The three lowest ³P° levels of O⁶⁺, with the nucleus screened at κ = 0.15

Two electrons move in continuous space around a fixed nucleus of charge 8. In atomic units,
H = p₁²/2 + p₂²/2 − 8exp(−0.15r₁)/r₁ − 8exp(−0.15r₂)/r₂ + 1/r₁₂.
The ³P° sector has L = 1, odd parity and antisymmetry in the positions of 1 and 2. Its continuum starts at E∞, the screened 1s energy of O⁷⁺. Enclose its lowest levels E₁ ≤ E₂ ≤ E₃, relative to the binding energies Bₖ = E∞ − Eₖ, taking the bound on E₄ from a homotopy.

Bounds and the final ranges are rounded outwards (lower ends down, upper ends up), but Ritz values along the path to the nearest. Gaps, shortfalls and margins come from the printed numbers, unless stated otherwise.

The start. Dropping 1/r₁₂ leaves H(0), two electrons in −8exp(−0.15r)/r. Counting nodes in interval arithmetic gives −30.81666932 ≤ E∞ ≤ −30.81666931. Every other orbital lies above −6.9, and twice that exceeds E∞, so below E∞ one electron stays in 1s. Screening raises a level by between 0 and 1.2:
orbital | Coulomb | screened ≥ | Coulomb + 1.2
2p | −8.00000 | −6.85432 | −6.80000
3p | −3.55556 | −2.48539 | −2.35556
4p | −2.00000 | −1.02584 | −0.80000
5p | −1.28000 | −0.41610 | −0.08000
6p | −0.88889 | −0.14394 | 0.31111
7p | −0.65306 | −0.03082 | 0.54694
Adding E∞, the lowest ³P° levels of H(0) are at least −37.6710 (1s2p), −33.3021 (1s3p), −31.8426 (1s4p), −31.2328 (1s5p), −30.9607 (1s6p) and −30.8475 (1s7p).

The homotopy. H(t) = H(0) + t/r₁₂ increases with t, so a lower bound on a level holds for all later t. Each step picks a t at which level j is still under the known bound ρ on level j + 1, and bounds level j by Temple's inequality, Eⱼ ≥ ⟨H⟩ − σ²/(ρ − ⟨H⟩), for a function of 138 terms with variance σ². It starts from H(0)'s level 6, and rounds each bound down:
t | known | ⟨H(t)⟩ | σ² | new
0.72 | E₆ ≥ −30.8475 | −30.84970 | 5.59e-6 | E₅ ≥ −30.8523
1 | E₅ ≥ −30.8523 | −30.98115 | 2.38e-5 | E₄ ≥ −30.9814
So the index falls from 6 to 4, and that level's Ritz value at t = 1 is −30.9812.

The lowest Ritz values along the path, in the homotopy's space of 138 terms, with – for those above E∞:
t | E₁ | E₂ | E₃ | E₄ | E₅
0 | −37.6710 | −33.3020 | −31.8425 | −31.2327 | −30.9606
0.25 | −37.2254 | −33.0995 | −31.7307 | −31.1656 | −30.9196
0.5 | −36.7893 | −32.9024 | −31.6226 | −31.1012 | −30.8812
0.75 | −36.3629 | −32.7110 | −31.5181 | −31.0397 | −30.8456
1 | −35.9463 | −32.5251 | −31.4174 | −30.9812 | –

Temple and Lehmann. Take the bound on E₄ as ρ = −30.9814. No level lies between E₃ and ρ, so (H − E₃)(H + 30.9814) ≥ 0. Any ψ with ⟨H⟩ < −30.9814 and variance σ² then gives E₃ ≥ ⟨H⟩ − σ²/(−30.9814 − ⟨H⟩). Temple's bound uses the third Rayleigh–Ritz function, and Lehmann's the function that maximizes the right-hand side, among
ψ = [w₂P(Ω) + w₁P(Ω − 2)] exp(−8r₁ − r₂) + w₂P(Ω − 2) exp(−12r₁ − 12r₂) − (1 ↔ 2),
where wⱼ = xⱼ + iyⱼ, and each P(n) is any polynomial of degree n in r₁, r₂, r₁₂ (absent for n < 0). The table gives the Ritz upper bound, that function's variance, the two lower bounds, and the gap from Lehmann to Ritz.
Ω | terms | Ritz | σ² | Temple | Lehmann | gap/B₃ | seconds
1 | 4 | −0.43 | 352 | – | – | – | 0.04
2 | 12 | −31.144 | 0.396 | −33.6 | −31.45 | 0.51 | 0.2
3 | 28 | −31.269 | 1.53 | −36.6 | −31.43 | 0.27 | 0.3
4 | 55 | −31.359 | 1.89 | −36.4 | −31.422 | 0.11 | 0.6
5 | 96 | −31.402 | 0.912 | −33.6 | −31.419 | 0.028 | 2
6 | 154 | −31.4146 | 0.240 | −31.97 | −31.4183 | 0.0062 | 3
Up to Ω = 1 the Ritz value exceeds −30.9814, so no lower bound is given. Interval arithmetic certifies −31.4183 ≤ E₃ ≤ −31.4146, and the upper bound gives the scale B₃ ≈ 0.5979.

A certificate of 10 terms:
ψ = (1 − 1.2r₂ + 0.09r₂² − 0.023r₁² + 0.089r₂³ + 0.011r₁²r₂) w₂ exp(−8r₁ − r₂) + (−0.0029) w₁ exp(−8r₁ − r₂) + (0.25 + 4.2r₂ + 5.3r₁) w₂ exp(−12r₁ − 12r₂) − (1 ↔ 2)
has ⟨H⟩ ≈ −31.1327 and σ² ≈ 0.0450. Subtracting 0.0450/0.1513 gives E₃ ≥ −31.431, which is 0.027 B₃ short of the upper bound. Refitting without each term in turn, with unrounded coefficients, multiplies the shortfall by 2.6, 1.7, 1.0, 1.0, 1.9, 1.0, 1.0, 1.0, 1.1, 1.2.

Where the slack in E₃ is. By quadrature, each range of the larger distance holds these shares of the Ritz function's probability and variance:
max(r₁, r₂) | probability at Ω = 5 | σ² at Ω = 2 | σ² at Ω = 5
below 0.06 | < 0.1% | 4.3% | 33.1%
0.06 to 0.5 | 2.3% | 77.2% | 50.6%
0.5 to 4 | 62.7% | 16.4% | 13.6%
4 to 9 | 34.7% | 1.9% | 2.3%
above 9 | 0.3% | 0.2% | 0.4%

Level 2. The lower bound on E₃, rounded down, now serves as ρ = −31.42, with
ψ = [w₂P(Ω) + w₁P(Ω − 2)] exp(−8r₁ − 3r₂) + w₂P(Ω − 2) exp(−12r₁ − 12r₂) − (1 ↔ 2).
Ω | terms | Ritz | σ² | Temple | Lehmann | gap/B₂ | seconds
1 | 4 | −32.13 | 2.28 | −35.4 | −35.2 | 1.8 | 0.04
2 | 12 | −32.489 | 0.751 | −33.20 | −32.62 | 0.077 | 0.1
3 | 28 | −32.5228 | 0.0867 | −32.602 | −32.5301 | 0.0043 | 0.2
4 | 55 | −32.52498 | 0.00846 | −32.5327 | −32.52594 | 5.6e-4 | 0.5
5 | 96 | −32.525109 | 5.54e-4 | −32.52562 | −32.525205 | 5.6e-5 | 1
6 | 154 | −32.5251151 | 3.53e-5 | −32.525148 | −32.525126 | 6.4e-6 | 3
At Ω = 2, by the unrounded values, Lehmann gives up about 0.024 in ⟨H⟩ to cut σ² from 0.751 to 0.153. So −32.525126 ≤ E₂ ≤ −32.5251151, and the upper bound gives the scale B₂ ≈ 1.708.

A certificate of 9 terms:
ψ = (1 − 0.91r₂ + 0.076r₁₂ − 0.18r₁r₂ + 0.18r₁r₁₂ − 0.036r₁₂² − 0.47r₂³ + 0.18r₁r₂² − 0.18r₁r₂r₁₂) w₂ exp(−8r₁ − 3r₂) − (1 ↔ 2)
has ⟨H⟩ ≈ −32.5193 and σ² ≈ 0.0274. Subtracting 0.0274/1.0993 gives E₂ ≥ −32.545, which is 0.012 B₂ short of the upper bound. Refitted without each term in turn, the shortfall grows by factors of 56, 20, 2.0, 1.3, 1.3, 1.7, 110, 1.3, 1.3.

Uncertified moments of three trial functions for E₂, where a cusp is the mean logarithmic slope of ψ at contact:
function | Ritz, Ω = 2 | Lehmann, Ω = 2 | Ritz, Ω = 6
⟨r₁⟩ = ⟨r₂⟩ | 0.9161 | 0.8733 | 0.9937
⟨r₁₂⟩ | 1.662 | 1.578 | 1.815
⟨1/r₁₂⟩ | 0.7897 | 0.8590 | 0.7320
cusp in r₁ (Kato's value: −8) | −8.021 | −8.000 | −8.000

Level 1. The lower bound on E₂, rounded down, now serves as ρ = −32.53, with
ψ = [w₂P(Ω) + w₁P(Ω − 2)] exp(−8r₁ − 4.5r₂) + w₂P(Ω − 2) exp(−12r₁ − 12r₂) − (1 ↔ 2).
Ω | terms | Ritz | σ² | Temple | Lehmann | gap/B₁ | seconds
0 | 1 | −35.5 | 4.52 | −37.1 | −37.1 | 0.31 | 0.02
1 | 4 | −35.919 | 0.622 | −36.11 | −35.998 | 0.015 | 0.03
2 | 12 | −35.9456 | 0.0502 | −35.961 | −35.9489 | 6.4e-4 | 0.1
3 | 28 | −35.94626 | 0.00462 | −35.9477 | −35.94683 | 1.1e-4 | 0.2
4 | 55 | −35.946289 | 5.24e-4 | −35.94645 | −35.94641 | 2.4e-5 | 0.5
5 | 96 | −35.9462908 | 8.45e-5 | −35.946316 | −35.946309 | 3.5e-6 | 1
6 | 154 | −35.9462910 | 1.08e-5 | −35.9462942 | −35.9462934 | 4.7e-7 | 3
At Ω = 2, by the unrounded values, Lehmann gives up about 0.0019 in ⟨H⟩ to cut σ² from 0.0502 to 0.0175. So −35.9462934 ≤ E₁ ≤ −35.9462910, and the upper bound gives the scale B₁ ≈ 5.130.

A certificate of 8 terms:
ψ = (1 + 0.52r₂ + 0.22r₁₂ + 0.73r₂² − 0.26r₁r₂ + 0.26r₁r₁₂ − 0.17r₁₂² + 0.049r₁₂³) w₂ exp(−8r₁ − 4.5r₂) − (1 ↔ 2)
has ⟨H⟩ ≈ −35.94396 and σ² ≈ 0.0163. Subtracting 0.0163/3.41396 gives E₁ ≥ −35.9488, which is 4.9e-4 B₁ short of the upper bound. Refitted without each term in turn, the shortfall grows by factors of 830, 23, 9.6, 18, 4.2, 4.5, 2.8, 1.5.

What mattered for E₁. With the space at Ω = 5 restricted in one way at a time, the unrounded bounds lie this far from the unrounded Ritz value at Ω = 6, in units of B₁:
restriction | terms | Ritz above | Lehmann below
full space | 96 | 3.6e-8 | 3.4e-6
without exp(−12r₁ − 12r₂) | 76 | 1.6e-7 | 1.2e-5
no r₁₂ in P | 41 | 4.1e-4 | 0.0065
even powers of r₁₂ in P | 60 | 3.5e-5 | 0.0023
P linear in r₁₂ | 68 | 5.4e-6 | 2.8e-4
P quadratic in r₁₂ | 84 | 1.9e-7 | 1.7e-5
only the factor w₂ | 76 | 5.3e-8 | 4.7e-6

What the starting level buys:
start at t = 0 | steps in t | E₄ ≥ | margin over E₃'s upper bound, in B₃
E₄ ≥ −31.2328 | none | −31.2328 | 0.30
E₅ ≥ −30.9607 | 1 | −30.9824 | 0.72
E₆ ≥ −30.8475 | 0.72, 1 | −30.9814 | 0.72

What follows. One unit of energy is about 27.211 eV, and the approximate values come from the lower ends. The last 2 columns show how far each lower bound falls short of the best upper one, divided by that level's scale.
k | Bₖ | ≈ Bₖ in eV | H(0) | Lehmann
1 | 5.1296216 to 5.1296241 | 140 | 0.34 | 4.7e-7
2 | 1.7084457 to 1.7084567 | 46.5 | 0.45 | 6.4e-6
3 | 0.5979 to 0.6017 | 16.3 | 0.72 | 0.0062
The fourth ³P° level is bound by at most 0.17.